Thermal correlation of the spin-½ XYZ model on the hexagonal diamond lattice at T = 20

The infinite hexagonal diamond lattice has sites A, B, C and D in each cell (x,y,z). The bonds are A–B, A–B(−1,0,0), A–B(0,−1,0), A–D(0,0,−1), B–C, C–D, C–D(1,0,0), C–D(0,1,0) and their translates, where a bare letter means cell 0. Each site has Pauli matrices X, Y, Z, and H is the sum of XᵢXⱼ + 2 YᵢYⱼ + 4 ZᵢZⱼ over bonds. Bound ⟨Z₁Z₂⟩, where spin 1 is on A and spin 2 is on B, in any equilibrium state at temperature T = 20 that has all of H's symmetries.

Bounds are rounded outwards (lower ones down, upper ones up), unless marked "about". Gaps come from the printed numbers.

In equilibrium no local operator a can lower the free energy, which gives the energy–entropy balance ⟨a†[H,a]⟩/T ≥ ⟨a†a⟩ ln(⟨a†a⟩/⟨aa†⟩). The right side is convex, and so at least its tangent (1 + t)⟨a†a⟩ − c⟨aa†⟩ whenever c ≥ eᵗ.

Number the nearby sites 3 = B(−1,0,0), 4 = B(0,−1,0), 5 = D(0,0,−1), 6 = A(1,0,0), 7 = A(0,1,0), 8 = C. Then [H, X₁] = −4iZ₁Y₂ + 8iY₁Z₂ − 4iZ₁Y₃ + 8iY₁Z₃ − 4iZ₁Y₄ + 8iY₁Z₄ − 4iZ₁Y₅ + 8iY₁Z₅ and [H, Z₁] = −2iY₁X₂ + 4iX₁Y₂ − 2iY₁X₃ + 4iX₁Y₃ − 2iY₁X₄ + 4iX₁Y₄ − 2iY₁X₅ + 4iX₁Y₅, and so on. Symmetry, with complex conjugation, reduces the averages needed below to m₁ = ⟨Z₁Z₂⟩, m₂ = ⟨X₁X₂⟩, m₃ = ⟨Y₁Y₂⟩, m₄ = ⟨Y₁Y₅⟩, m₅ = ⟨Z₁Z₅⟩, m₆ = ⟨Y₂Y₃⟩, m₇ = ⟨Y₂Y₅⟩, m₈ = ⟨Z₂Z₃⟩, m₉ = ⟨Z₂Z₅⟩, m₁₀ = ⟨X₁X₅⟩, m₁₁ = ⟨X₂X₃⟩ and m₁₂ = ⟨X₂X₅⟩. Each inequality is scaled to whole numbers.

For a lower bound:
a = X₂ + X₁ + iY₁Z₂ + iZ₁Y₂ has ⟨a†a⟩ = 4 − 4m₁ + 4m₂ + 4m₃, ⟨aa†⟩ = 4 + 4m₁ + 4m₂ − 4m₃ and ⟨a†[H,a]⟩ = 16 − 80m₁ − 16m₃ − 16m₄ − 32m₅ − 32m₆ − 16m₇ + 64m₈ + 32m₉ − 8m₁₀ − 16m₁₁ − 8m₁₂, and with t = 3/2, c = 9/2 gives 22 + 60m₁ + 20m₂ − 72m₃ − 2m₄ − 4m₅ − 4m₆ − 2m₇ + 8m₈ + 4m₉ − m₁₀ − 2m₁₁ − m₁₂ ≥ 0.
a = X₂ − X₁ − iY₁Z₂ + iZ₁Y₂ has ⟨a†a⟩ = 4 − 4m₁ − 4m₂ − 4m₃, ⟨aa†⟩ = 4 + 4m₁ − 4m₂ + 4m₃ and ⟨a†[H,a]⟩ = 48 − 112m₁ − 64m₂ − 80m₃ − 16m₄ − 32m₅ + 32m₆ + 16m₇ + 64m₈ + 32m₉ − 8m₁₀ + 16m₁₁ + 8m₁₂, and with t = 2, c = 15/2 gives 51 + 91m₁ − 53m₂ + 95m₃ − 2m₄ − 4m₅ + 4m₆ + 2m₇ + 8m₈ + 4m₉ − m₁₀ + 2m₁₁ + m₁₂ ≥ 0.
a = −iY₂ + X₁Z₂ + iY₁ − Z₁X₂ has ⟨a†a⟩ = 4 − 4m₁ − 4m₂ − 4m₃, ⟨aa†⟩ = 4 + 4m₁ + 4m₂ − 4m₃ and ⟨a†[H,a]⟩ = 40 − 104m₁ − 56m₂ − 72m₃ − 16m₄ − 32m₅ + 32m₆ + 16m₇ + 64m₈ + 32m₉ − 8m₁₀ + 16m₁₁ + 8m₁₂, and with t = 2, c = 15/2 gives 50 + 92m₁ + 98m₂ − 54m₃ − 2m₄ − 4m₅ + 4m₆ + 2m₇ + 8m₈ + 4m₉ − m₁₀ + 2m₁₁ + m₁₂ ≥ 0.
Added with weights 11, 10, 3, these make 902 + 1846m₁ − 16m₂ − 4m₃ − 48m₄ − 96m₅ + 8m₆ + 4m₇ + 192m₈ + 96m₉ − 24m₁₀ + 4m₁₁ + 2m₁₂ ≥ 0. As no m exceeds 1 in size, m₁ ≥ −698/923, about −0.756.

For an upper bound:
a = X₁X₂ + Y₁Y₂ has ⟨a†a⟩ = 2 − 2m₁, ⟨aa†⟩ = 2 − 2m₁ and ⟨a†[H,a]⟩ = −64m₁ − 8m₂ − 16m₃ − 8m₄ − 32m₅ + 64m₈ + 32m₉ − 4m₁₀, and with t = 0, c = 1 gives −16m₁ − 2m₂ − 4m₃ − 2m₄ − 8m₅ + 16m₈ + 8m₉ − m₁₀ ≥ 0.
a = −iY₂ + X₁Z₂ − iY₁ + Z₁X₂ has ⟨a†a⟩ = 4 + 4m₁ − 4m₂ + 4m₃, ⟨aa†⟩ = 4 − 4m₁ + 4m₂ + 4m₃ and ⟨a†[H,a]⟩ = −24 − 88m₁ + 8m₂ − 56m₃ − 16m₄ − 32m₅ − 32m₆ − 16m₇ − 64m₈ − 32m₉ − 8m₁₀ + 16m₁₁ + 8m₁₂, and with t = 1/2, c = 5/3 gives −4 − 128m₁ + 98m₂ − 16m₃ − 6m₄ − 12m₅ − 12m₆ − 6m₇ − 24m₈ − 12m₉ − 3m₁₀ + 6m₁₁ + 3m₁₂ ≥ 0.
a = −iY₂ − X₁Z₂ + iY₁ + Z₁X₂ has ⟨a†a⟩ = 4 + 4m₁ + 4m₂ − 4m₃, ⟨aa†⟩ = 4 − 4m₁ − 4m₂ − 4m₃ and ⟨a†[H,a]⟩ = −40 − 104m₁ − 56m₂ + 8m₃ − 16m₄ − 32m₅ + 32m₆ + 16m₇ − 64m₈ − 32m₉ − 8m₁₀ − 16m₁₁ − 8m₁₂, and with t = 1/2, c = 5/3 gives −10 − 134m₁ − 116m₂ − 2m₃ − 6m₄ − 12m₅ + 12m₆ + 6m₇ − 24m₈ − 12m₉ − 3m₁₀ − 6m₁₁ − 3m₁₂ ≥ 0.
a = X₂ + X₁ − iY₁Z₂ − iZ₁Y₂ has ⟨a†a⟩ = 4 + 4m₁ + 4m₂ − 4m₃, ⟨aa†⟩ = 4 − 4m₁ + 4m₂ + 4m₃ and ⟨a†[H,a]⟩ = −16 − 80m₁ − 32m₂ − 16m₃ − 16m₄ − 32m₅ + 32m₆ + 16m₇ − 64m₈ − 32m₉ − 8m₁₀ − 16m₁₁ − 8m₁₂, and with t = 1, c = 11/4 gives 11 − 115m₁ + 7m₂ + 91m₃ − 4m₄ − 8m₅ + 8m₆ + 4m₇ − 16m₈ − 8m₉ − 2m₁₀ − 4m₁₁ − 2m₁₂ ≥ 0.
Added with weights 30, 10, 8, 3, these make −87 − 3177m₁ + 13m₂ − 23m₃ − 180m₄ − 480m₅ − 90m₁₀ ≥ 0. As no m exceeds 1 in size, m₁ ≤ 233/1059, about 0.220.

Imposing this for every a on k connected sites, at 12 equally spaced t up to ±1.1, with stationarity and positive density matrices on k + 1 sites, is a semidefinite program. Gaps are relative to the size of a 14-site cluster's uncertified −0.20.
k | shapes of k sites | unknown averages | m₁ ≥ | m₁ ≤ | gap | time
1 | 1 | 6 | −1.000 | 0.528 | 764% | 0.1 s
2 | 2 | 12 | −0.645 | −0.015 | 315% | 0.3 s
3 | 2 | 150 | −0.512 | −0.067 | 223% | 5 s

At k = 3, the range is [−1.000, 1.000] without the balance inequalities, [−0.985, −0.039] with only the negative t, [−0.514, −0.060] with only the positive t, and [−0.604, −0.064] with four t up to ±0.9. Leaving out stationarity gives [−0.516, −0.067]. At other temperatures, with the t spaced to suit, it is [−0.063, −0.040] at T = 80, [−0.165, −0.063] at T = 40, [−0.982, −0.018] at T = 10 and [−0.992, 0.043] at T = 5.